Testing a trial state with one node for a well with exponential walls

(a) A particle on the line has H = −d²/dx² + V with V = e^(−2x) − (1/2)e^(−x) + 9e^(2x) (ħ²/2m = 1). E₀ < E₁ < … are its levels. Put y = e^(−x) > 0, so that y′ = −y and V = y² − y/2 + 9/y². The state ψ = (y − 2)φ with φ = y⁴ e^(−2y) has as many nodes as the eigenfunction of E₁, and mean energy C. Prove or refute the claim E₁ ≤ C.
(b) As in (a), with V = 2e^(−2x) − (1/2)e^(−x) + 9e^(2x) (which becomes 2y² − y/2 + 9/y²), ψ = (y − 5/3)φ and φ = y⁵ e^(−3y).

Bounds are rounded outwards (lower ones down, upper ones up), and C is rounded towards E₁. Gaps and percentages come from the rounded numbers as printed.

(a) The variational principle covers the trial state only if it is orthogonal to the exact lowest state. Here ψ′/φ = 2y² − 9y + 8. Averaging over the normalized φ², ⟨yⁿ⁺¹⟩/⟨yⁿ⟩ = (n + 8)/4, so ⟨1/y²⟩ = 8/21, ⟨1/y⟩ = 4/7, ⟨y⟩ = 2, ⟨y²⟩ = 9/2, ⟨y³⟩ = 45/4 and ⟨y⁴⟩ = 495/16. Then
  norm = ⟨y² − 4y + 4⟩ = 9/2 − 8 + 4 = 1/2
  kinetic = ⟨4y⁴ − 36y³ + 113y² − 144y + 64⟩ = 495/4 − 405 + 1017/2 − 288 + 64 = 13/4
  potential = ⟨y⁴ − 9y³/2 + 6y² − 2y + 9 − 36/y + 36/y²⟩ = 495/16 − 405/8 + 27 − 4 + 9 − 144/7 + 96/7 = 611/112
so C = (13/4 + 611/112)/(1/2) = 975/56 > 17.41.

Let ξ = P exp(−∫W dx) have one node. States that vanish at ξ's node form a subspace of codimension one, on which Barta's argument works on each side, so E₁ ≥ inf U with U = Hξ/ξ = V + W′ − W² + (2WP′ − P″)/P. W is chosen to cancel the pole, and primes mean d/dx. Take P = y − 7/4 and W = −y − 3/8 + 91/(32y). Then
  2WP′ − P″ = 2y² − y/4 − 91/16 = (2y + 13/4)(y − 7/4)
  V + W′ − W² = −y/4 + 355/64 + 637/(128y) + 935/(1024y²)
  U = 7y/4 + 563/64 + 637/(128y) + 935/(1024y²)
  y²(U − 119/8) = 7y³/4 − 389y²/64 + 637y/128 + 935/1024 = (7/4)y(y − 7/4)² + (3/64)(y − 49/12)² + 101/768 ≥ 0
so E₁ ≥ 119/8 > 14.87.

A second Ritz value is always an upper bound. Take φ = y^(9/2) e^(−5y/2) and the orthogonal χ = (y − 9/5)φ. Matrix elements are taken as (g, Hh) = ∫(g′h′ + Vgh). Averaging over the normalized φ², ⟨yⁿ⁺¹⟩/⟨yⁿ⟩ = (n + 9)/5, so ⟨1/y²⟩ = 25/56, ⟨1/y⟩ = 5/8, ⟨y⟩ = 9/5, ⟨y²⟩ = 18/5, ⟨y³⟩ = 198/25 and ⟨y⁴⟩ = 2376/125. Then
  (φ, Hφ) = ⟨29y²/4 − 23y + 81/4 + 9/y²⟩ = 261/10 − 207/5 + 81/4 + 225/56 = 2511/280
  (φ, Hχ) = ⟨29y³/4 − 771y²/20 + 1323y/20 − 729/20 + 9/y − 81/(5y²)⟩ = 2871/50 − 6939/50 + 11907/100 − 729/20 + 45/8 − 405/56 = −243/700
  (χ, Hχ) = ⟨29y⁴/4 − 541y³/10 + 7277y²/50 − 8181y/50 + 7461/100 − 162/(5y) + 729/(25y²)⟩ = 17226/125 − 53559/125 + 65493/125 − 73629/250 + 7461/100 − 81/4 + 729/56 = 42993/7000
  ‖χ‖² = ⟨y² − 18y/5 + 81/25⟩ = 18/5 − 162/25 + 81/25 = 9/25
The Ritz values solve (E − 2511/280)(E − 4777/280) = 6561/19600, so E₀ ≤ 911/70 − √((1133/280)² + 6561/19600) < 8.93 and E₁ ≤ 911/70 + √((1133/280)² + 6561/19600) < 17.11. That is less than C, so the claim is true here.

So 14.87 ≤ E₁ ≤ 17.11, a gap of 29% of the spacing E₁ − E₀ (7.72). Numerically (uncertified) E₁ ≈ 16.478. On the same scale the lower bound misses it by 21%, and the upper by 8.2%.

(b) Here ψ′/φ = 3y² − 11y + 25/3. Averaging over the normalized φ², ⟨yⁿ⁺¹⟩/⟨yⁿ⟩ = (n + 10)/6, so ⟨1/y²⟩ = 1/2, ⟨1/y⟩ = 2/3, ⟨y⟩ = 5/3, ⟨y²⟩ = 55/18, ⟨y³⟩ = 55/9 and ⟨y⁴⟩ = 715/54. Then
  norm = ⟨y² − 10y/3 + 25/9⟩ = 55/18 − 50/9 + 25/9 = 5/18
  kinetic = ⟨9y⁴ − 66y³ + 171y² − 550y/3 + 625/9⟩ = 715/6 − 1210/3 + 1045/2 − 2750/9 + 625/9 = 20/9
  potential = ⟨2y⁴ − 43y³/6 + 65y²/9 − 25y/18 + 9 − 30/y + 25/y²⟩ = 715/27 − 2365/54 + 3575/162 − 125/54 + 9 − 20 + 25/2 = 319/81
so C = (20/9 + 319/81)/(5/18) = 998/45 > 22.17.

Take P = y − 3/2 and W = −7y/5 − 2/5 + 3/y. Then
  2WP′ − P″ = 14y²/5 − y/5 − 6 = (14y/5 + 4)(y − 3/2)
  V + W′ − W² = y²/25 − 11y/50 + 206/25 + 27/(5y)
  U = y²/25 + 129y/50 + 306/25 + 27/(5y)
  y(U − 79/4) = y³/25 + 129y²/50 − 751y/100 + 27/5 = (y − 3/2)²(y/25 + 28/15) + (5/6)(y − 6/5)² ≥ 0
so E₁ ≥ 79/4 = 19.75.

Take φ = y^(9/2) e^(−3y) and the orthogonal χ = (y − 3/2)φ. Averaging over the normalized φ², ⟨yⁿ⁺¹⟩/⟨yⁿ⟩ = (n + 9)/6, so ⟨1/y²⟩ = 9/14, ⟨1/y⟩ = 3/4, ⟨y⟩ = 3/2, ⟨y²⟩ = 5/2, ⟨y³⟩ = 55/12 and ⟨y⁴⟩ = 55/6. Then
  (φ, Hφ) = ⟨11y² − 55y/2 + 81/4 + 9/y²⟩ = 55/2 − 165/4 + 81/4 + 81/14 = 86/7
  (φ, Hχ) = ⟨11y³ − 47y² + 66y − 243/8 + 9/y − 27/(2y²)⟩ = 605/12 − 235/2 + 99 − 243/8 + 27/4 − 243/28 = −65/168
  (χ, Hχ) = ⟨11y⁴ − 133y³/2 + 293y²/2 − 1089y/8 + 873/16 − 27/y + 81/(4y²)⟩ = 605/6 − 7315/24 + 1465/4 − 3267/16 + 873/16 − 81/4 + 729/56 = 913/168
  ‖χ‖² = ⟨y² − 3y + 9/4⟩ = 5/2 − 9/2 + 9/4 = 1/4
The Ritz values solve (E − 86/7)(E − 913/42) = 4225/7056, so E₀ ≤ 1429/84 − √((397/84)² + 4225/7056) < 12.23 and E₁ ≤ 1429/84 + √((397/84)² + 4225/7056) < 21.81. That is less than C, so the claim is true here.

So 19.75 ≤ E₁ ≤ 21.81, a gap of 23% of the spacing E₁ − E₀ (9.07). Numerically (uncertified) E₁ ≈ 21.135. On the same scale the lower bound misses it by 15%, and the upper by 7.4%.